Barta and Temple with polynomials for a quadratic-plus-quartic potential in a disc

(a) A particle in the unit disc, with ψ = 0 on the boundary, has H = −∇² + V with V = 8r⁴ − 8r² (ħ²/2m = 1). E₀ is its lowest energy with angular momentum ℓ = 1. Enclose E₀.
(b) As in (a), with V = 20r⁴ − 8r².

Bounds are rounded outwards (lower ones down, upper ones up), the second level without V is rounded down, and energy variances are rounded up. Gaps and percentages come from the rounded numbers as printed.

(a) Writing ψ = re^(iθ)f(r) makes f a radial function in 4 dimensions, with ∇²f = f″ + 3f′/r and weight r³.

If f > 0 inside, Barta's inequality gives E₀ ≥ inf U, where U = Hf/f.

For f = (1 − r²)(1 − r²/2) = 1 − 3r²/2 + r⁴/2, Hf = 12 − 20r² + 20r⁴ − 16r⁶ + 4r⁸, and
  (2 − r²)(U − 95/8) = 1/4 − 33r²/8 + 24r⁴ − 8r⁶ = (r² − 1/8)²(16 − 8r²) + 6r⁴ ≥ 0
so E₀ ≥ 95/8 = 11.875.

For f = (1 − r²)(1 − 3r²/4 + r⁴/6) = 1 − 7r²/4 + 11r⁴/12 − r⁶/6, Hf = 14 − 30r² + 30r⁴ − 64r⁶/3 + 26r⁸/3 − 4r¹⁰/3, and
  (12 − 9r² + 2r⁴)(U − 647/50) = 318/25 − 3777r²/50 + 3553r⁴/25 − 88r⁶ + 16r⁸ = (r² − 2/5)²[(1 − r²)(296/5 − 16r²) + 101/5] + 2/125 + 3r²/250 ≥ 0
so E₀ ≥ 647/50 = 12.94.

Without V the second level of this sector is j² > 49, with j the second zero of the Bessel function of order 1. As
  V + 2 = 2 − 8r² + 8r⁴ = 8(r² − 1/2)² ≥ 0
H's second level is E₁ ≥ 49 − 2 = 47 = ρ. If E₁ ≥ ρ, then (H − E₀)(H − ρ) ≥ 0, so a state of mean energy η < ρ and variance σ² gives Temple's bounds η − σ²/(ρ − η) ≤ E₀ ≤ η.

For f = 1 − 7r²/4 + 11r⁴/12 − r⁶/6, (H − 13)f = 1 − 29r²/4 + 217r⁴/12 − 115r⁶/6 + 26r⁸/3 − 4r¹⁰/3. Averaging over the normalized measure, ⟨rⁿ⟩ = 4/(n + 4). Then
  ‖f‖² = ⟨1 − 7r²/2 + 235r⁴/48 − 85r⁶/24 + 205r⁸/144 − 11r¹⁰/36 + r¹²/36⟩ = 1 − 7/3 + 235/96 − 17/12 + 205/432 − 11/126 + 1/144 = 557/6048
  (f, (H − 13)f) = ⟨1 − 9r² + 507r⁴/16 − 461r⁶/8 + 8639r⁸/144 − 445r¹⁰/12 + 485r¹²/36 − 8r¹⁴/3 + 2r¹⁶/9⟩ = 1 − 6 + 507/32 − 461/20 + 8639/432 − 445/42 + 485/144 − 16/27 + 2/45 = 487/30240
  ‖(H − 13)f‖² = ⟨1 − 29r²/2 + 4259r⁴/48 − 7213r⁶/24 + 89605r⁸/144 − 29575r¹⁰/36 + 25205r¹²/36 − 3424r¹⁴/9 + 1136r¹⁶/9 − 208r¹⁸/9 + 16r²⁰/9⟩ = 1 − 29/3 + 4259/96 − 7213/60 + 89605/432 − 4225/18 + 25205/144 − 6848/81 + 1136/45 − 416/99 + 8/27 = 235/28512
so η = 13 + (487/30240)/(557/6048) = 36692/2785 and σ² = (235/28512)/(557/6048) − (487/2785)² < 0.059. Thus E₀ ≥ 36692/2785 − 0.059/(47 − 36692/2785) > 13.17312.

So 13.17312 ≤ E₀ ≤ 13.17487, a gap of 0.012% of the kinetic energy (14.7). Numerically (uncertified) E₀ ≈ 13.173996. On the same scale the lower bounds 11.87500, 12.94000 and 13.17312 miss it by 8.8%, 1.6% and 0.0060%, and the upper by 0.0059%.

(b) For f = (1 − r²)(1 − r²/2) = 1 − 3r²/2 + r⁴/2, Hf = 12 − 20r² + 32r⁴ − 34r⁶ + 10r⁸, and
  (2 − r²)(U − 239/20) = 1/10 − 81r²/20 + 48r⁴ − 20r⁶ = (r² − 1/20)²(40 − 20r²) + 6r⁴ ≥ 0
so E₀ ≥ 239/20 = 11.95.

For f = (1 − r²)(1 − r² + 17r⁴/50) = 1 − 2r² + 67r⁴/50 − 17r⁶/50, Hf = 16 − 1004r²/25 + 1308r⁴/25 − 1268r⁶/25 + 738r⁸/25 − 34r¹⁰/5, and
  (1 − r)(1 + r)(50 − 50r² + 17r⁴)(U − 731/50) = 69 − 546r² + 81823r⁴/50 − 114373r⁶/50 + 1476r⁸ − 340r¹⁰ = (r² − 2/5)²[(r² − 4/5)²(660 − 340r²) + 1383/250 + 187r²/50] + (1659/3125 − 298r²/625) ≥ 0
so E₀ ≥ 731/50 = 14.62.

As
  V + 4/5 = 4/5 − 8r² + 20r⁴ = 20(r² − 1/5)² ≥ 0
H's second level is E₁ ≥ 49 − 4/5 > 48 = ρ.

For f = 1 − 2r² + 4r⁴/3 − r⁶/3, (H − 15)f = 1 − 10r² + 32r⁴ − 137r⁶/3 + 88r⁸/3 − 20r¹⁰/3. Averaging over the normalized measure, ⟨rⁿ⟩ = 4/(n + 4). Then
  ‖f‖² = ⟨1 − 4r² + 20r⁴/3 − 6r⁶ + 28r⁸/9 − 8r¹⁰/9 + r¹²/9⟩ = 1 − 8/3 + 10/3 − 12/5 + 28/27 − 16/63 + 1/36 = 293/3780
  (f, (H − 15)f) = ⟨1 − 12r² + 160r⁴/3 − 370r⁶/3 + 500r⁸/3 − 1232r¹⁰/9 + 203r¹²/3 − 56r¹⁴/3 + 20r¹⁶/9⟩ = 1 − 8 + 80/3 − 148/3 + 500/9 − 352/9 + 203/12 − 112/27 + 4/9 = −1/108
  ‖(H − 15)f‖² = ⟨1 − 20r² + 164r⁴ − 2194r⁶/3 + 1996r⁸ − 10568r¹⁰/3 + 36865r¹²/9 − 27952r¹⁴/9 + 4408r¹⁶/3 − 3520r¹⁸/9 + 400r²⁰/9⟩ = 1 − 40/3 + 82 − 4388/15 + 1996/3 − 21136/21 + 36865/36 − 55904/81 + 4408/15 − 640/9 + 200/27 = 19/2268
so η = 15 + (−1/108)/(293/3780) = 4360/293 and σ² = (19/2268)/(293/3780) − (35/293)² < 0.0939. Thus E₀ ≥ 4360/293 − 0.0939/(48 − 4360/293) > 14.87771.

So 14.87771 ≤ E₀ ≤ 14.88055, a gap of 0.019% of the kinetic energy (14.7). Numerically (uncertified) E₀ ≈ 14.878316. On the same scale the lower bounds 11.95000, 14.62000 and 14.87771 miss it by 20%, 1.8% and 0.0041%, and the upper by 0.015%.